Anisotropic two-photon Rabi model with a Kerr term: bounds on ⟨σz⟩

A doublet (σz = ±1, σ₊ = σ₋† = |↑⟩⟨↓|) couples to an untruncated oscillator a. In units of a's quantum,
H = a†a + 0.1σz + 0.1a†²a² + 0.1(a²σ₊ + a†²σ₋) + 0.4(a†²σ₊ + a²σ₋).
Enclose ⟨σz⟩ in the lowest of the states that H connects to |0,↓⟩ (no quanta).

Bounds are rounded outwards (lower ones down, upper ones up), and pivots are rounded down. Widths come from the printed numbers.

a²σ₊ annihilates |0,↓⟩, and a†²σ₊ and a†²σ₋ alternately generate |0,↓⟩, |2,↑⟩, |4,↓⟩, |6,↑⟩, |8,↓⟩, …. In this chain d(n) = ⟨n|H|n⟩ and β(n) = ⟨n−1|H|n⟩², counting sites from 0.
|4j,↓⟩: d(2j) = 4j − 0.1 + 0.1(4j)(4j−1) = 1.6j² + 3.6j − 0.1, β(2j) = 0.01(4j)(4j−1).
|4j+2,↑⟩: d(2j+1) = (4j+2) + 0.1 + 0.1(4j+2)(4j+1) = 1.6j² + 5.2j + 2.3, β(2j+1) = 0.16(4j+2)(4j+1).
Thus d = −0.1, 2.3, 5.1, 9.1, 13.5, 19.1, 25.1, 32.3, … and β = 0, 0.32, 0.12, 4.8, 0.56, 14.4, 1.32, 29.12, ….

The lowest state is a trial state for H + εσz, whose lowest level therefore obeys E(ε) ≤ E(0) + ε⟨σz⟩. So E(0) is needed from above, and E(±ε) from below. The state ψ = (200, −45, 3, −1) has Σψ² = 42035 and Σdψ² = −4000 + 4657.5 + 45.9 + 9.1 = 712.5, and the links subtract 2(9000√0.32 + 135√0.12 + 3√4.8) ≥ 10289, so ⟨H⟩ ≤ (712.5 − 10289)/42035 ≤ −0.2278. Its own value of σz, (−40000 + 2025 − 9 + 1)/42035 ≈ −0.904, is no bound.

For ε = 0.05, d(2j) = 1.6j² + 3.6j − 0.15 and d(2j+1) = 1.6j² + 5.2j + 2.35. For any weight q > 0, a link can lower the energy by at most qψ(n)² + (β/q)ψ(n−1)², by a completed square. So H ≥ diag R, with R(n) = d(n) − q(n) − β(n+1)/q(n+1) and q(0) = 0. The weights q(2j) = 4j and q(2j+1) = 4j+2 give
R(2j) = 1.6j² + 3.6j − 0.15 − 4j − 0.16(4j+1) = 1.6j² − 1.04j − 0.31,
R(2j+1) = 1.6j² + 5.2j + 2.35 − (4j+2) − 0.01(4j+3) = 1.6j² + 1.16j + 0.32.
Beyond site 3, R(n) ≥ R(4) = 4.01 ≥ x = −0.2733, so there the pivots of H − x, eliminated inwards by p(n) = d(n) − x − β(n+1)/p(n+1), are at least q(n). From q(4) = 8, rounding down:
p(3): 9.4233 − 0.56/8 → 9.3533
p(2): 5.3233 − 4.8/9.3533 → 4.8101
p(1): 2.6233 − 0.12/4.8101 → 2.5983
p(0): 0.1233 − 0.32/2.5983 → 0.0001
All are positive, so E(0.05) ≥ −0.2733.

For ε = −0.05, d(2j) = 1.6j² + 3.6j − 0.05 and d(2j+1) = 1.6j² + 5.2j + 2.25. The same q gives R(2j) = 1.6j² − 1.04j − 0.21 and R(2j+1) = 1.6j² + 1.16j + 0.22. Beyond site 3, R(n) ≥ R(4) = 4.11 ≥ x = −0.183, and from q(4) = 8:
p(3): 9.233 − 0.56/8 → 9.163
p(2): 5.333 − 4.8/9.163 → 4.8091
p(1): 2.433 − 0.12/4.8091 → 2.408
p(0): 0.133 − 0.32/2.408 → 0.0001
So E(−0.05) ≥ −0.183.

Hence ⟨σz⟩ ≥ (−0.2733 + 0.2278)/0.05 = −0.91 and ⟨σz⟩ ≤ (−0.2278 + 0.183)/0.05 = −0.896. With more digits in the energies:
last site kept | ε | lower | upper | width/range of σz
1 | ±0.1 | −0.924 | −0.880 | 0.022
1 | ±0.01 | −1.05 | −0.75 | 0.15
1 | ±0.001 | −2.36 | 0.55 | 1.5
3 | ±0.1 | −0.910 | −0.895 | 0.0075
3 | ±0.01 | −0.9036 | −0.9019 | 8.5e-4
3 | ±0.001 | −0.9039 | −0.9017 | 0.0011
5 | ±0.1 | −0.910 | −0.895 | 0.0075
5 | ±0.01 | −0.9035 | −0.9020 | 7.5e-4
5 | ±0.001 | −0.90288 | −0.90272 | 8.0e-5

The curvature −E″(0) ≈ 0.14 adds about 0.14|ε| to the width at small ε, while errors in the energies are divided by |ε|. From the row with last site 5 and ε = ±0.001, −0.90288 ≤ ⟨σz⟩ ≤ −0.90272.